21 particles with the Riesz repulsion 1/r⁹ in a periodic 3D cell

21 identical classical particles lie in a periodic cell of volume 21, which is a cube. They and their images interact by v(r) = 1/r⁹. Enclose e₀, the least value of the energy per particle e.

Bounds are rounded outwards (lower ones down, upper ones up). Gaps come from the printed bounds.

The edges are 2.759, 2.759, 2.759, and the wave exp(2πik·x) with indices (n₁ n₂ n₃) has k² = q/7.612, where q = n₁² + n₂² + n₃². Take Ewald's split v = s + w with s = ∫ exp(−τr²) τ^(7/2) dτ/Γ(9/2) over τ > π, and let a hat denote the Fourier transform. Then e = b + ½ Σ s(r) + ½ Σ m ŵ(k). The first sum is over a particle's partners and images, averaged over particles, and the second over k ≠ 0, with m = |Σ exp(2πik·x)|²/441. The constant is b = [ŵ(0) − w(0)]/2 = 0.825. Both sums are nonnegative, so e₀ ≥ 0.82.

A Bravais lattice fits if its reciprocal basis has integer indices with determinant ±21. The best found are:
basis | q | first three r (partners) | ½ Σ s | ½ Σ m ŵ | e, at most
(2 −1 −2) (1 2 −2) (1 0 3) | 9, 9, 10 | 1.059 (4), 1.13 (4), 1.182 (2) | 1.264 | 0.233 | 2.33
(1 −1 −2) (2 2 −1) (2 −1 2) | 6, 9, 9 | 0.929 (2), 0.956 (2), 1.182 (2) | 2.87 | 0.34 | 4.04
(2 −1 1) (2 2 1) (1 −1 −3) | 6, 9, 11 | 0.881 (2), 1.067 (2), 1.138 (2) | 3.26 | 0.34 | 4.43
(1 −1 −2) (2 1 2) (1 −3 1) | 6, 9, 11 | 0.881 (2), 1.034 (2), 1.197 (2) | 3.325 | 0.344 | 4.50
None of 304 numerical descents beats the first.

Following Delsarte and Yudin, move a function g(x) = Σ g_k cos(2πk·x)/21 from the first sum to the second. Both stay nonnegative if g lies below s summed over images and g_k ≥ −ŵ(k), and the bound rises by [g₀ − g(0)]/2. Linear programs find g, and Taylor bounds on boxes prove the inequality. Gaps are relative to the 1.51 between b and the upper bound. Unused waves have g_k = 0, so their ½ Σ m ŵ is dropped, which is listed for the best trial on the same scale. The relaxed (dual) optimum can give an unused wave an impossible m ≤ −0.002, and the first with k² < 5.5 is named.
q up to | waves | lower bound | gap | dropped | violated | seconds
2 | 18 | 0.92 | 93% | 15% | m(1 1 1) = −0.62 | 0.2
5 | 56 | 1.70 | 42% | 15% | m(2 1 1) = −0.084 | 0.3
9 | 122 | 1.97 | 24% | 5.5% | m(3 2 1) = −0.011 | 0.4
18 | 340 | 2.13 | 13% | under 0.1% | m(3 3 1) = −0.12 | 0.7
27 | 618 | 2.14 | 13% | under 0.1% | m(5 2 2) = −0.027 | 1.7
37 | 948 | 2.15 | 12% | under 0.1% | – | 2.1
So 2.15 ≤ e₀ ≤ 2.33.

Some waves of the best certificate, with m averaged over those related by symmetry (uncertified; 0 means zero within the solvers' tolerance):
indices | number | q | k | ŵ | ŵ + g_k | m, relaxed | m, trial
(1 0 0) | 6 | 1 | 0.362 | 2.76 | 8.57 | 0 | 0
(1 1 0) | 12 | 2 | 0.513 | 1.60 | 5.20 | 0 | 0
(1 1 1) | 8 | 3 | 0.628 | 0.945 | 3.09 | 0 | 0
(2 0 0) | 6 | 4 | 0.725 | 0.567 | 1.75 | 0 | 0
(2 1 0) | 24 | 5 | 0.810 | 0.344 | 0.957 | 0 | 0
(2 1 1) | 24 | 6 | 0.888 | 0.210 | 0.462 | 0 | 0
(2 2 0) | 12 | 8 | 1.025 | 0.0801 | 0.043 | 0 | 0
(2 2 1) | 24 | 9 | 1.087 | 0.0498 | 0 | 0.20 | 0.25
(3 0 0) | 6 | 9 | 1.087 | 0.0498 | 0 | 0.0088 | 0
(3 1 0) | 24 | 10 | 1.146 | 0.0311 | 0 | 0.18 | 0.17
(3 1 1) | 24 | 11 | 1.202 | 0.0195 | 0 | 0.12 | 0.083
(2 2 2) | 8 | 12 | 1.256 | 0.0123 | 0 | 0.11 | 0
(3 2 0) | 24 | 13 | 1.307 | 0.00772 | 0 | 0.024 | 0
(3 3 2) | 24 | 22 | 1.700 | 0.000132 | 0.013 | 0 | 0.083
Over all waves, and from unrounded values, the trial's ½ Σ (ŵ + g_k) m is 15% of the gap, with 7% from (3 3 2), and its pairs' s − g is the rest.

The infinite fcc crystal has e = 2.21. That lies within the enclosure, so no frustration is proved.